Magnetization steps of spins 1/2 on a deltoidal icositetrahedron

All 26 sites have spin s = 1/2. H = Σ J Sᵢ·Sⱼ over 48 bonds:
J = 2 on the path 14–15–…–18, 2–17, 2–20, 4–7, 4–17, 6–7, 6–15, 7–8, 7–10, 8–20, 10–22, 12–15, 12–22, 14–26, 18–26, 20–21, 20–25, 21–22, 22–23, 23–26, 25–26
J = 1 on the path 1–2–…–6, the path 8–9–…–14, 1–18, 1–25, 3–8, 5–16, 6–11, 9–21, 13–23, 14–19, 16–19, 18–19, 21–24, 23–24, 24–25
Bound the lowest energy E(S) of each total spin. With M the total Sᶻ, which M are provably the ground state's in H − hM?

Bounds on E(S) are rounded outwards (lower ones down, upper ones up). Gaps, steps and percentages come from the printed numbers.

The polarized state has E(13) = 24×0.25 + 24×0.5 = 18. A magnon Σ uᵢS⁻ᵢ lowers this by ε if εuᵢ = Σⱼ J sⱼ(uᵢ − uⱼ). Here Σⱼ J sⱼ is 1.5 on {1,3,5,9,11,13,19,24}, 3 on {2,4,6,8,10,12,14,16,18,21,23,25} and 4 on {7,15,17,20,22,26}, which leads to ε(ε − 3/2)(ε − 2)³(ε − 3)³(ε − 5)²(ε − 13/2)(ε² − (9/2)ε + 4)³(ε³ − (17/2)ε² + (35/2)ε − 8)³ = 0. The largest ε is 6.5. Magnons are bosons whose hard cores and SᶻSᶻ repulsion (J > 0) only raise the energy, so E(13 − k) ≥ 18 − 6.5k, and ε is the saturation field. A mode with this ε has u = 16 on {7,15,17,20,22,26}, 3 on {1,3,5,9,11,13,19,24} and −10 on {2,4,6,8,10,12,14,16,18,21,23,25}.

For S = 8, split H − 6M into solvable pieces and their symmetry images, whose minima add up to a lower bound. S(A) sums the spins on the sites A, and a ⊗ b → c gives the sizes of two spins and of their sum. M′ is a piece's own M:
  0.75 S₂·S₁₇ − 0.75M′ is least at 1/2 ⊗ 1/2 → 0: 0.75×(−0.75) − 0.75×0 = −0.5625 [24 images]
  S₂·S(1,3) − 1.5M′ is least at 1/2 ⊗ 1 → 1/2: −1 − 1.5×(1/2) = −1.75 [12 images]
  0.5 S₇·S(4,6) − 0.75M′ is least at 1/2 ⊗ 1 → 1/2: 0.5×(−1) − 0.75×(1/2) = −0.875 [24 images]
  0.25 S₇·S(4,6,8,10) is least at 1/2 ⊗ 2 → 3/2: 0.25×(−1.5) = −0.375 [6 images]
Bonds in several pieces get their full J: 0.75 + 2×0.5 + 0.25 = 2 on 2–17 (and bonds equivalent by symmetry). The pieces' fields total 3×1.5 = 4.5 on 1, 3, 5, 9, 11, 13, 19, 24; 1.5 + 6×0.75 = 6 on 2, 4, 6, 8, 10, 12, 14, 16, 18, 21, 23, 25; 8×0.75 = 6 on 7, 15, 17, 20, 22, 26. The field missing on single spins costs at most 8×1.5×(1/2) = 6. The sum is −24×0.5625 − 12×1.75 − 24×0.875 − 6×0.375 − 6 = −63.75, so at M = S, E(S) ≥ −63.75 + 6S.

A moment bound minimizes ⟨H⟩ requiring only ⟨O†O⟩ ≥ 0 for spin polynomials O of a given degree, and that S² acts as S(S+1) in the moments used. From degree 2 it also uses two facts about a sector's lowest state: ⟨[H, Sᵢ·Sⱼ×Sₖ]⟩ = 0, and ⟨[O, [H, O]]⟩ ≥ 0 for O = Σ c Sᵢ·Sⱼ. At S = 8 the sizes are 17 (<0.1 s) and 1104 (7 s) moments. Certified bounds on E(S), with the pieces retuned for each S:
S | multiplets | magnons ≥ | pieces ≥ | degree 1 ≥ | degree 2 ≥ | trial ≤
12 | 25 | 11.500 | 11.250 | −25.765 | 11.499 | 11.500
11 | 299 | 5.000 | 4.500 | −30.423 | 5.190 | 5.329
10 | 2275 | −1.500 | −2.250 | −34.606 | −0.794 | −0.416
9 | 12,350 | −8.000 | −9.000 | −38.341 | −6.187 | −5.642
8 | 50,830 | −14.500 | −15.750 | −41.655 | −10.698 | −10.162
7 | 164,450 | −21.000 | −20.100 | −44.565 | −14.259 | −13.739
6 | 427,570 | −27.500 | −22.667 | −47.087 | −17.128 | −16.564
5 | 904,475 | −34.000 | −24.667 | −49.230 | −19.556 | −18.965
4 | 1,562,275 | −40.500 | −26.646 | −51.005 | −21.576 | −20.986
3 | 2,187,185 | −47.000 | −27.000 | −52.418 | −23.183 | −22.633
2 | 2,414,425 | −53.500 | −27.000 | −53.474 | −24.371 | −23.901
1 | 1,931,540 | −60.000 | −27.000 | −53.374 | −25.086 | −24.778
0 | 742,900 | −66.500 | −27.000 | −50.541 | −24.367 | −23.661

Relative to the spectrum's width, about 18 + 24.778 = 42.778, the worst gaps to the trial energies are 100% for magnons (at S = 0), 15% for pieces (at S = 7), 87% for degree 1 (at S = 12) and 1.7% for degree 2 (at S = 0).

M = S is lowest wherever its trial energy − hS is below the lower bound − hS′ of every other spin S′. That proves these steps below saturation:
  M = 1 between h = 0 and −24.371 + 24.778 = 0.407
  M = 11 between h = 5.329 + 0.794 = 6.123 and 11.5 − 5.329 = 6.171
  M = 12 between h = 11.5 − 5.19 = 6.31 and 18 − 11.5 = 6.5
The widest of these, at 1/13 of the full M, spans 6.3% of the saturation field. With the upper and lower bounds swapped, the same test shows that S = 0 is never lowest at any h ≥ 0. The table leaves M = 2, 3, 4, 5, 6, 7, 8, 9 and 10 undecided. The graph is bipartite, so Lieb–Mattis gives S = 1 at h = 0 without any numerics.